The hyperfine ground state of a colour centre with 17 nuclei

A spin 1, S₁, has H = Σ A S₁·I (model values, MHz) with 2 × ¹³C (I = 1/2, A = 40), 3 × ¹³C (I = 1/2, A = 20), 6 × ¹³C (I = 1/2, A = 10), 3 × ¹³C (I = 1/2, A = 8), 2 × ¹³C (I = 1/2, A = 6) and 1 × ¹⁵N (I = 1/2, A = −50). Bound the lowest energy E₀.

Bounds are rounded outwards (lower ones down, upper ones up), term by term in the sums for δ. Errors come from the printed bounds.

E₀ is at least the sum of the minima of H's parts, and for spins a ≤ b a dot product lies between −a(b+1) and ab. Nucleus by nucleus, E₀ ≥ −2×40×(1/2)×(1 + 1) − 3×20×(1/2)×(1 + 1) − 6×10×(1/2)×(1 + 1) − 3×8×(1/2)×(1 + 1) − 2×6×(1/2)×(1 + 1) − 50×1×(1/2) = −261.

Call the groups' total spins S₂ to S₇. A star of bonds has no sign problem, so by Perron–Frobenius the ground state has each at its largest size, K = 2×1/2 = 1 for S₂, 3×1/2 = 3/2 for S₃, 6×1/2 = 3 for S₄, 3×1/2 = 3/2 for S₅, 2×1/2 = 1 for S₆ and 1/2 for S₇. Lieb–Mattis gives its total spin, S = |1 + 3/2 + 3 + 3/2 + 1 − 1/2 − 1| = 13/2. The collinear state gives E₀ ≤ −1×(40×1 + 20×3/2 + 10×3 + 8×3/2 + 6×1 + 50×1/2) = −143, and group by group E₀ ≥ −40×1×(1 + 1) − 20×1×(3/2 + 1) − 10×1×(3 + 1) − 8×1×(3/2 + 1) − 6×1×(1 + 1) − 50×1×(1/2) = −227.

Slice the couplings into nested layers, each with one coupling to a sum of spins S(…):
  20 S₁·S₂ ≥ −20×1×(1 + 1) = −40
  10 S₁·S(2,3) ≥ −10×1×(5/2 + 1) = −35
  2 S₁·S(2,3,4) ≥ −2×1×(11/2 + 1) = −13
  2 S₁·S(2,3,4,5) ≥ −2×1×(7 + 1) = −16
  6 S₁·S(2…6) ≥ −6×1×(8 + 1) = −54
  −50 S₁·S₇ ≥ −50×1×(1/2) = −25
So E₀ ≥ −183.

The negative couplings give at least −25, and the positive ones can be treated better. Split S₁ into 2 spins 1/2, and minimize each alone. For spin 1/2 and A > 0 the ground state has every group up and the central spin down, mixed with single flip-flops. Its energy is −ΣAK/2 − δ, where the secular equation reads δ = Σ A²K/(2ΣAK + 2δ − A). Here 2ΣAK = 236 and A²K = 40²×1 = 1600, 20²×3/2 = 600, 10²×3 = 300, 8²×3/2 = 96, 6²×1 = 36. The right side falls with δ, so upper and lower bounds alternate, starting from half the largest A:
  δ ≤ 20 gives δ ≥ 1600/236 + 600/256 + 300/266 + 96/268 + 36/270 ≥ 6.77 + 2.34 + 1.12 + 0.35 + 0.13 = 10.71
  δ ≥ 10.71 gives δ ≤ 1600/217.42 + 600/237.42 + 300/247.42 + 96/249.42 + 36/251.42 ≤ 7.36 + 2.53 + 1.22 + 0.39 + 0.15 = 11.65
  δ ≤ 11.65 gives δ ≥ 1600/219.3 + 600/239.3 + 300/249.3 + 96/251.3 + 36/253.3 ≥ 7.295 + 2.507 + 1.203 + 0.382 + 0.142 = 11.529
  δ ≥ 11.529 gives δ ≤ 1600/219.058 + 600/239.058 + 300/249.058 + 96/251.058 + 36/253.058 ≤ 7.305 + 2.51 + 1.205 + 0.383 + 0.143 = 11.546
So E₀ ≥ −25 − 2×(236/4 + 11.546) = −166.092.

From above, couple spins of sizes a and b to c (a ⊗ b → c), step by step. In a coupled state Sᵢ acts as gᵢS(X) (projection theorem), with g = 1 at first. Joining X to Y adds the energy G times the product S(X)·S(Y), where G = Σ A gᵢgⱼ over the bonds between them:
  Align S(1,7) to 3/2: g = 1/3 for spin 1/2 and 2/3 for spin 1, inner bonds −50×0.5 = −25.
  Align S(2,3,4,5) to 7: g = 1/7 for spin 1, 3/14 for spin 3/2 and 3/7 for spin 3.
  S(1,7) with S(2,3,4,5), 3/2 ⊗ 7 → 11/2: product (35.75 − 3.75 − 56)/2 = −12, G = 40×(1/7)×(2/3) + 20×(3/14)×(2/3) + 10×(3/7)×(2/3) + 8×(3/14)×(2/3) = 32/3, energy −128; g scales by (3.75 − 12)/35.75 = −3/13 and 16/13.
  S(1…5,7) with S₆, 11/2 ⊗ 1 → 13/2: product (48.75 − 35.75 − 2)/2 = 5.5, G = 6×(−2/13) = −12/13, energy −66/13.
So E₀ ≤ −25 − 128 − 66/13 = −2055/13, with S = 13/2.

Diagonalizing 74 states certifies −164.52 ≤ E₀ ≤ −164.51 MHz. Measured from the upper end, and relative to the 21.51 that it gains below the collinear state, the errors are 449% for nuclei, 291% for groups, 86% for layers, 7.4% for δ and 30% for the coupled state. At total Sᶻ = 13/2, ⟨Sᶻ⟩ ≈ −0.809 for S₁, 0.868 for S₂, 1.427 for S₃, 2.955 for S₄, 1.485 for S₅, 0.994 for S₆ and −0.420 for S₇.